Quantum free energy of a tilted quartic well at T = 1/2

With ħ and Boltzmann's constant 1, H = p²/2 + V on the whole line, and V = (1/10)x⁴ + (1/2)x² + (1/2)x. Bound F = −T ln Z, where Z = tr e^(−H/T).

Bounds are rounded outwards (lower ones down, upper ones up), and the gaps between them come from the printed numbers, unless stated otherwise.

Take a Gaussian state centred at −1/3 with variances 4/9 in x and 3/4 in p. By Wick, ⟨x⁴⟩ = 73/81 and ⟨x²⟩ = 5/9, so ⟨H⟩ = 3/8 + 73/810 + 5/18 − 1/6 = 1867/3240. The variances' product is (n + ½)² = 1/3, and that Bose occupation n gives the entropy S = (n + 1)ln(n + 1) − n ln n ≈ 0.2782. Any state has ⟨H⟩ − TS ≥ F (Gibbs–Bogoliubov), so F ≤ 0.4372.

Oscillator states |n⟩ of frequency 4/3 about −1/3 have ⟨H⟩ ≈ 0.084375n² + 1.1760n + 0.47814, whose lowest values are 0.478, 1.739, 3.168, 4.766, 6.532. By Peierls's inequality their Boltzmann factors sum to at most Z, so all those with n ≤ 39 together give F ≤ 0.4373.

From below, V = (3/5)x² + (1/2)x − 1/40 + P with P = (1/10)(x² − 1/2)² ≥ 0. Dropping P lowers every level, and leaves a harmonic well with floor −31/240 at −5/12 and ω² = 6/5. The floor plus T ln(2 sinh(ω/2T)), about −0.1292 + 0.4884, gives F ≥ 0.3592.

Golden–Thompson, tr e^(A+B) ≤ tr e^A e^B, puts F above its classical value: Z ≤ √(T/2π) ∫e^(−V/T). The first factor is 0.282095, and interval arithmetic puts the integral at most 1.92496, so F ≥ 0.3053. Keeping ω²(x + 1/3)²/2 with the kinetic energy, for ω = 4/3, Mehler's kernel gives Z ≤ √(ω/(2π sinh(ω/T))) ∫exp((κ(x + 1/3)² − V)/T) with κ = ω²/2 − Tω tanh(ω/2T) ≈ 0.3088. The first factor is 0.17214, and with κ unrounded the integral is at most 2.4934, so F ≥ 0.4228.

Jensen's inequality for paths about their centroid (Feynman–Hibbs) smears V with variance 1/(12T) = 1/6 into (1/10)x⁴ + (3/5)x² + (1/2)x + 11/120. The same formula then bounds Z from below, with an integral of at least 1.46868, so F ≤ 0.4406. Binding paths to their centroid with frequency ω = 4/3 (Feynman–Kleinert) cuts the variance to v = (T/ω²)(u coth u − 1) ≈ 0.14975, where u = ω/2T, and adds T ln(sinh u/u) − ω²v/2 ≈ 0.00713. The potential is then about 0.1x⁴ + 0.5899x² + 0.5x + 0.08873. Unrounded, it gives an integral of at least 1.4897, so F ≤ 0.4335.

Another split, picked for its gap in a larger basis, is V = (13/10)x² + (1/2)x − 8/5 + P with P = (1/10)(x² − 4)². Now keep P, and let Π project on the harmonic well's lowest states. The levels of ΠHΠ bound F from above. Replacing P by the smaller PΠ(ΠPΠ)⁻¹ΠP (Bazley–Fox) bounds it from below, and changes only finitely many harmonic levels, so the rest sum exactly. Gaps are relative to the estimated mean energy above V's minimum, Δ ≈ 0.703.
states | F ≥ | F ≤ | gap/Δ | time
2 | 0.417 | 0.466 | 7.0% | <0.01 s
4 | 0.43257 | 0.43313 | 0.080% | <0.01 s
6 | 0.432632 | 0.432719 | 0.012% | <0.01 s
8 | 0.4326393 | 0.4326425 | 0.00046% | <0.01 s
12 | 0.4326397 | 0.4326398 | 1.4×10⁻⁵% | <0.01 s
With 8 states the first levels lie in [0.4748, 0.4749], [1.7213, 1.7214], [3.1033, 3.1035], [4.6005, 4.6008], [6.19, 6.22]. With the first split, 12 states would leave an unrounded gap of 6.9×10⁻⁵% of Δ.

These are the bounds on F over a range of temperatures, with each simple method's parameters chosen anew.
T | harmonic: F ≥ | classical: F ≥ | Mehler: F ≥ | 12 states | Gaussian: F ≤ | Peierls: F ≤ | Hibbs: F ≤ | Kleinert: F ≤
2 | −1.187 | −0.990 | −0.951 | [−0.943, −0.941] | −0.905 | −0.919 | −0.941 | −0.941
1 | 0.036 | 0.077 | 0.146 | [0.152, 0.153] | 0.166 | 0.165 | 0.155 | 0.154
1/2 | 0.359 | 0.305 | 0.422 | [0.432, 0.433] | 0.438 | 0.438 | 0.441 | 0.434
1/4 | 0.415 | 0.260 | 0.460 | [0.473, 0.474] | 0.477 | 0.477 | 0.519 | 0.476
1/8 | 0.419 | 0.155 | 0.456 | [0.474, 0.475] | 0.478 | 0.478 | 0.699 | 0.478